Ground-state bootstrap of two coupled Kerr oscillators

Bosonic modes a and b have, with no cut-off on the number of quanta,
  H = a†²a² + b†²b² − 0.5(a†b†a + a†ab) + 2(a†b† + ab).
Bound its lowest eigenvalue E₀ on both sides.

Bounds, including derived ones, are rounded outwards (lower ones down, upper ones up). Widths and growth factors come from the printed numbers.

Means are taken in a ground state, averaged over complex conjugation, so they are real. The equations of motion are
  [a, H] = 2a†a² − 0.5b†a − 0.5ab + 2b†
  [b, H] = 2b†b² − 0.5a†a + 2a†
Stationarity, ⟨[O, H]⟩ = 0, gives
  O = a: 2⟨a†a²⟩ − 0.5⟨ab⟩ − 0.5⟨b†a⟩ + 2⟨b⟩ = 0
  O = b: 2⟨b†b²⟩ − 0.5⟨a†a⟩ + 2⟨a⟩ = 0
  O = a²: 4⟨a†a³⟩ − ⟨a²b⟩ − ⟨b†a²⟩ + 2⟨a²⟩ + 4⟨b†a⟩ = 0
  O = a†b: −2⟨a†b†a²⟩ + 2⟨b†²ab⟩ − 0.5⟨a†a²⟩ + 0.5⟨b†ab⟩ + 0.5⟨b†²a⟩ + 2⟨a²⟩ − 2⟨b²⟩ = 0
  O = ab: 2⟨a†a²b⟩ + 2⟨b†ab²⟩ − 0.5⟨a†a²⟩ − 0.5⟨ab²⟩ − 0.5⟨b†ab⟩ + 2⟨a†a⟩ + 2⟨b†b⟩ − 0.5⟨a⟩ + 2 = 0
No operator lowers the ground energy, so ⟨O†[H, O]⟩ ≥ 0:
  O = a: −2⟨a†²a²⟩ + ⟨a†ab⟩ − 2⟨ab⟩ ≥ 0
  O = a†: 2⟨a†²a²⟩ − ⟨a†ab⟩ + 4⟨a†a⟩ + 2⟨ab⟩ − ⟨b⟩ ≥ 0
  O = b: −2⟨b†²b²⟩ + 0.5⟨a†ab⟩ − 2⟨ab⟩ ≥ 0
  O = b†: 2⟨b†²b²⟩ − 0.5⟨a†ab⟩ + 2⟨ab⟩ + 4⟨b†b⟩ ≥ 0
  O = a†a: −2⟨ab⟩ ≥ 0
  O = a†b: 2⟨a†²b†a²b⟩ − 2⟨a†b†²ab²⟩ + 0.5⟨a†²a²b⟩ − ⟨a†b†ab²⟩ − 2⟨a†a²b⟩ + 4⟨a†b†ab⟩ + 2⟨b†ab²⟩ − 2⟨b†²b²⟩ + ⟨a†ab⟩ − ⟨b†b²⟩ − 4⟨ab⟩ ≥ 0

For a short certificate, H equals −6.8 + v†Gv, where the positive pivots of G's Gaussian elimination show that it is a sum of squares:
  v = (b†b, a†a, b, a, b†, a†, 1), G = [1, 0, 0.692, −0.645, −0.692, 0.645, −1.64; 0, 1, −0.284, −0.049, −0.216, 0.049, −1.5; 0.692, −0.284, 1.361, 0.163, 0, 1.01, −0.75; −0.645, −0.049, 0.163, 1.155, 0.99, 0, 1.11; −0.692, −0.216, 0, 0.99, 0.919, −0.163, 1.442; 0.645, 0.049, 1.01, 0, −0.163, 0.845, −1.159; −1.64, −1.5, −0.75, 1.11, 1.442, −1.159, 5.036], pivots ≈ 1.0, 1.0, 0.80, 0.29, 0.0071, 0.0098, 0.092
So E₀ ≥ −6.8.

By themselves, squares O†O with O above degree 2 add nothing, since their leading terms can't cancel. They count in the rows that impose both ⟨O†O⟩ ≥ 0 and ⟨O†[H, O]⟩ ≥ 0. The table has the least and greatest ⟨H⟩ that the constraints allow, for all O up to a degree, from exactly checked semidefinite duals. The width between them is relative to 2.06, the best upper bound's gain over the best coherent state, whose energy is about −3.364.

constraints | free moments | lower | upper | width | seconds
squares only | 37 | −5.439 | none | — | 0.05
both, degree 2 | 52 | −5.439 | −2.91 | 1.2 | 0.1
both, degree 3 | 121 | −5.4251 | −5.366 | 0.029 | 2
both, degree 4 | 229 | −5.42399142 | −5.423968 | 1.1×10⁻⁵ | 27

A trial state with 30 oscillator states a mode gives E₀ ≤ −5.42399137. With constraints left out at degree 3, each bound's distance from the opposite end of the best interval, [−5.42399142, −5.42399137], grows by the factor in brackets:

restriction | lower | upper
O above degree 2 only annihilates | −5.437 (×12) | −3.95 (×25)
O above degree 2 has at most one creation operator | −5.4305 (×5.9) | −4.33 (×19)
no O above degree 2 mixes modes | −5.4321 (×7.3) | −3.98 (×25)
⟨O†[H, O]⟩ ≥ 0 only to degree 2, stationarity kept | −5.4265 (×2.3) | −4.54 (×15)
⟨O†O⟩ only to degree 2 | −5.437 (×12) | −5.08 (×5.9)

With ⟨H⟩ at most the trial state's energy, the constraints bound other means, beside uncertified values.

mean of | certified at degree 3 | an optimum with squares only
a†a | [1.8493, 1.8549] | 1.86
b†b | [1.6461, 1.6512] | 1.66
a†²a² | [2.414, 2.428] | 2.41
a† + a | [−2.275, −2.262] | −2.26
a†² + a² | [1.6040, 1.6123] | 1.58
a†b + b†a | [−1.8739, −1.8656] | −1.84
a†b† + ab | [−3.7965, −3.7911] | −3.79
a†b†ab | [3.6690, 3.6770] | 3.68

The best coherent state, rounded to a = −1.2 and b = 1.2, gives E₀ ≤ −3.340. On the Fock states |1, 1⟩, |2, 1⟩, |2, 2⟩, |3, 2⟩, |3, 3⟩,
  H = [0, 0, 4, 0, 0; 0, 2, −√2, 2√6, 0; 4, −√2, 4, 0, 6; 0, 2√6, 0, 8, −1.5√3; 0, 0, 6, −1.5√3, 12],
and the vector (1, −0.48, −0.92, 0.29, 0.4) gives E₀ ≤ −3.6. The ratio ⟨a†²a²⟩/⟨a†a⟩² is in [0.7016, 0.7100], so the number distribution is narrower than Poisson's. The covariance of a†a and b†b is positive, in [0.606, 0.633].